Two unequal rooms joined by one door

The hard box 0 < x < 7, 0 < y < 4 has a thin hard wall at x = 5, open for 0 < y < 1. Bound the lowest levels of the continuum −∇².

Bounds, including those on the lowest level's shift, are rounded outwards (lower ones down, upper ones up). Gaps, percentages and the shift come from the printed numbers.

Without the wall, the first levels are 65π²/784 = 0.8183 and 113π²/784 = 1.423. With the door shut, the first is 41π²/400 = 1.0116345. At energy E, the mode sin qy with q = mπ/4 has κ = √(q² − E), and with unit value at the wall and zero at both ends, its slope drops there by D = κ(coth 5κ + coth 2κ).

Weinstein's method lowers the levels by relaxing ψ = 0 on the wall to the single condition ∫gψ dy = 0. Take g = 2 on (1, 1.25) and 1 on (1.25, 4), so that G = ∫g sin qy dy = [2 cos(q) − cos(5q/4) − cos(4q)]/q. At E = 1:

m | κ | D | G | G²/D ≤
1 | 0.61899i | −13.05 | 2.3665 | −0.4291
2 | 1.2114 | 2.442 | −0.393 | 0.0633
3 | 2.1335 | 4.268 | 0.2405 | 0.0136
4 | 2.978 | 5.956 | −0.730 | 0.0895
5 | 3.7975 | 7.595 | −0.155 | 0.0032
6 | 4.605 | 9.210 | −0.408 | 0.0181
7 | 5.406 | 10.81 | 0.288 | 0.0077
8 | 6.203 | 12.41 | 0.159 | 0.0021
9 | 6.997 | 13.99 | 0.459 | 0.0151
10 | 7.790 | 15.58 | −0.010 | 0.0001

The later terms add at most 0.0214, for a total of at most −0.195. A negative total means that the constraint removes the one level below E, so λ₁ ≥ 1. From above, let ψ solve −∇²ψ = Eψ in each room. Across the door it is piecewise linear, with 0 at the ends and 1 at 0.5. Its transform is F = [4 sin(q/2) − 2 sin(q)]/q². At E = 1.011:

m | κ | D | F | F²D ≤
1 | 0.6278134i | −248.4 | 0.1889 | −8.863
2 | 1.207 | 2.433 | 0.336 | 0.275
3 | 2.131 | 4.263 | 0.4109 | 0.720
4 | 2.9763 | 5.953 | 0.4053 | 0.978
5 | 3.796 | 7.592 | 0.3313 | 0.834
6 | 4.604 | 9.208 | 0.2174 | 0.436
7 | 5.405 | 10.81 | 0.0974 | 0.103
9 | 6.997 | 13.99 | −0.059 | 0.049
10 | 7.789 | 15.58 | −0.0783 | 0.096
11 | 8.581 | 17.16 | −0.0685 | 0.081

The modes that the table skips have F = 0. The later terms add at most 0.121, for a total of at most −5.17. This has the sign of ∫|∇ψ|² − Eψ², so λ₁ ≤ 1.011. With several functions of each kind the sums become matrices, whose negative eigenvalues count the levels. The first row below starts afresh, with a constant g on each piece of wall and a single hat function in each door, and later rows subdivide these, most finely near the wall's tips.

functions g, ψ | λ₁ | λ₂ | λ₃ | λ₄ | λ₁'s gap/shift | time
1, 1 | 1.0030 to 1.0102 | 2.133 to 2.190 | 2.61 to 2.86 | 2.94 to 3.06 | 307% | 0.1 s
4, 2 | 1.0080 to 1.0097 | 2.179 to 2.187 | 2.848 to 2.854 | 3.020 to 3.048 | 72% | 0.1 s
8, 5 | 1.00911 to 1.00936 | 2.184 to 2.186 | 2.850 to 2.853 | 3.037 to 3.042 | 11% | 0.2 s
16, 12 | 1.009262 to 1.009287 | 2.184 to 2.186 | 2.851 to 2.852 | 3.040 to 3.041 | 1.1% | 0.2 s

The shift of λ₁ from the shut room is 0.002347 to 0.002373, and the table divides by the first. That is 1.2% of what removing the wall would give, with 25% of it open.